The ³P terms of g¹⁴ with contact repulsion: a test of Hund's first rule by pair counting

14 spin-½ fermions occupy the 18 states of one l = 4 shell, without spin–orbit coupling. With n_λ the number of pairs of orbital angular momentum λ,
H = 100 n₀ + 26 n₂ + 16 n₄ + 14 n₆ + 20 n₈,
scaled and rounded from a contact repulsion. Bound E, the lowest of the four ³P terms, and compare it with the term that Hund's rules pick.

Bounds are rounded outwards (lower ones down, upper ones up), and the distance to Hund's term up. Gaps and percentages come from the printed numbers.

Hund's term ⁵N occurs once and contains the determinant with m = 4, …, −4 up and m = 4, 3, 2, 1, 0 down. That has n₀ = 5/9, n₁ = 5, n₂ = 25/9, n₃ ≈ 12.17, n₄ = 5, n₅ ≈ 20.02, n₆ = 65/9, n₇ ≈ 28.81 and n₈ = 85/9, so, from the unrounded numbers, E(⁵N) ≈ 497.778.

Minimizing ⟨H⟩ over mean n_λ ≥ 0, under conditions that every state obeys, bounds E from below. Of the 91 pairs, spin 1 makes Y = n₁ + n₃ + n₅ + n₇ = S(S + 1)/2 + 3·14·12/8 = 64 triplets. L = 1 fixes X = 2 n₁ + 6 n₂ + 12 n₃ + 20 n₄ + 30 n₅ + 42 n₆ + 56 n₇ + 72 n₈ at 2 + 14·12·20 = 3362. So E ≥ 378.00, at n₅ = 678/13, n₆ = 27 and n₇ = 154/13. The squares of the charge and spin multipoles of rank k ≤ 8 can't be negative: G_k = 14 + 2 Σ R_k n_λ ≥ 0 and G′_k = 42 + 2 (Σ_(λ odd) − 3 Σ_(λ even)) R_k n_λ ≥ 0, with the 6j symbol R_k = 9(−1)^λ{4 4 λ; 4 4 k}. The four holes form pairs too. In a channel of w = 2λ + 1 (singlet) or 3(2λ + 1) (triplet) states, reordering the operators counts h_λ = n_λ + w(1 − 2·14/18) ≥ 0 of them, so n₀ ≥ 5/9, n₁ ≥ 5, n₂ ≥ 25/9, n₃ ≥ 35/3, n₄ ≥ 5, n₅ ≥ 55/3, n₆ ≥ 65/9, n₇ ≥ 25 and n₈ ≥ 85/9. With v particles unpaired (the seniority), the quasi-spin Casimir gives n₀ = (14 − v)(6 − v)/36. The levels divide into 1 with v = 2 and 3 with v = 4, so n₀ ≤ 4/3.

Each step imposes the violated condition that raises the bound most. Only the closest runners-up are named, and bounds come from the unrounded minima.
1. Imposing n₈ ≥ 85/9 gives E ≥ 434.66, at n₅ ≈ 63.05, n₆ = 158/9, n₇ = 37/39 and n₈ = 85/9. In its place, n₀ ≥ 5/9 would give 425.77, n₂ ≥ 25/9 would give 411.33 and n₄ ≥ 5 would give 388.00.
2. Imposing n₀ ≥ 5/9 gives E ≥ 482.44, at n₀ = 5/9, n₅ = 808/13, n₆ = 17, n₇ = 24/13 and n₈ = 85/9. In its place, n₂ ≥ 25/9 would give 468.00, G′₁ (which was −39) would give 452.56 and n₄ ≥ 5 would give 444.66.
3. Imposing n₂ ≥ 25/9 gives E ≥ 515.77, at n₀ = 5/9, n₂ = 25/9, n₅ = 758/13, n₆ = 128/9, n₇ = 74/13 and n₈ = 85/9. In its place, G′₁ (which was −35) would give 498.21.
4. Imposing n₄ ≥ 5 gives E ≥ 525.77, at n₀ = 5/9, n₂ = 25/9, n₄ = 5, n₅ = 703/13, n₆ = 83/9, n₇ = 129/13 and n₈ = 85/9. In its place, G′₁ (which was −15) would give 522.45.
5. Imposing n₁ ≥ 5 gains nothing, but moves the minimum to n₀ = 5/9, n₁ = 5, n₂ = 25/9, n₄ = 5, n₅ = 568/13, n₆ = 83/9, n₇ = 199/13 and n₈ = 85/9.
6. Imposing n₃ ≥ 35/3 gains nothing, but moves the minimum to n₀ = 5/9, n₁ = 5, n₂ = 25/9, n₃ = 35/3, n₄ = 5, n₅ = 934/39, n₆ = 83/9, n₇ = 304/13 and n₈ = 85/9.
7. Imposing n₇ ≥ 25 gains nothing, but moves the minimum to n₀ = 5/9, n₁ = 13/2, n₂ = 25/9, n₃ = 35/3, n₄ = 5, n₅ = 125/6, n₆ = 83/9, n₇ = 25 and n₈ = 85/9.
Now all 25 hold. The linear program's multipliers give a certificate, in which no term after the first is negative in this sector. Using Σ n_λ = 91,
H = 4732/9 + 6 h₈ + 86 h₀ + 12 h₂ + 2 h₄ − 14 (Y − 64) ≥ 4732/9.

The best ³P vector in 61 determinants, with n_λ ≈ 0.56, 6.21, 2.79, 12.33, 5.36, 20.02, 8.85, 25.45, 9.46, gives E ≤ 526.67. Its excess of 0.90 over 525.77 comes from the certificate's terms (multiplier times value in the unrounded state), led by 2·0.356 for h₄ (79%), 12·0.00879 for h₂ (12%) and 6·0.0113 for h₈ (8%). The other 1% is rounding. The linear program (6 ms) leaves a gap of 3.1% of 28.90, that vector's distance to ⁵N. For O cubic in the fermion operators, O†O + OO† ≥ 0 has no three-body part. These T1 and T2 conditions (0.1 s) don't change the figure.
So 27.99 ≤ E − E(⁵N) ≤ 28.90. The ³P terms obey Hund's first rule, as is proved from step 3 on.

Lower and upper bounds on the lowest term of each of these types, measured from ⁵N:
term | how many | linear program | + T1, T2 | at most
³P | 4 | 27.99 | 27.99 | 28.90
³D | 3 | 27.99 | 27.99 | 31.20
³F | 6 | 27.99 | 27.99 | 29.20
³G | 5 | 27.99 | 27.99 | 28.31
³H | 7 | 27.99 | 27.99 | 28.81
³I | 5 | 27.99 | 27.99 | 29.27
³K | 6 | 27.99 | 27.99 | 29.27
³L | 4 | 27.99 | 27.99 | 29.25
³M | 4 | 27.99 | 28.14 | 30.74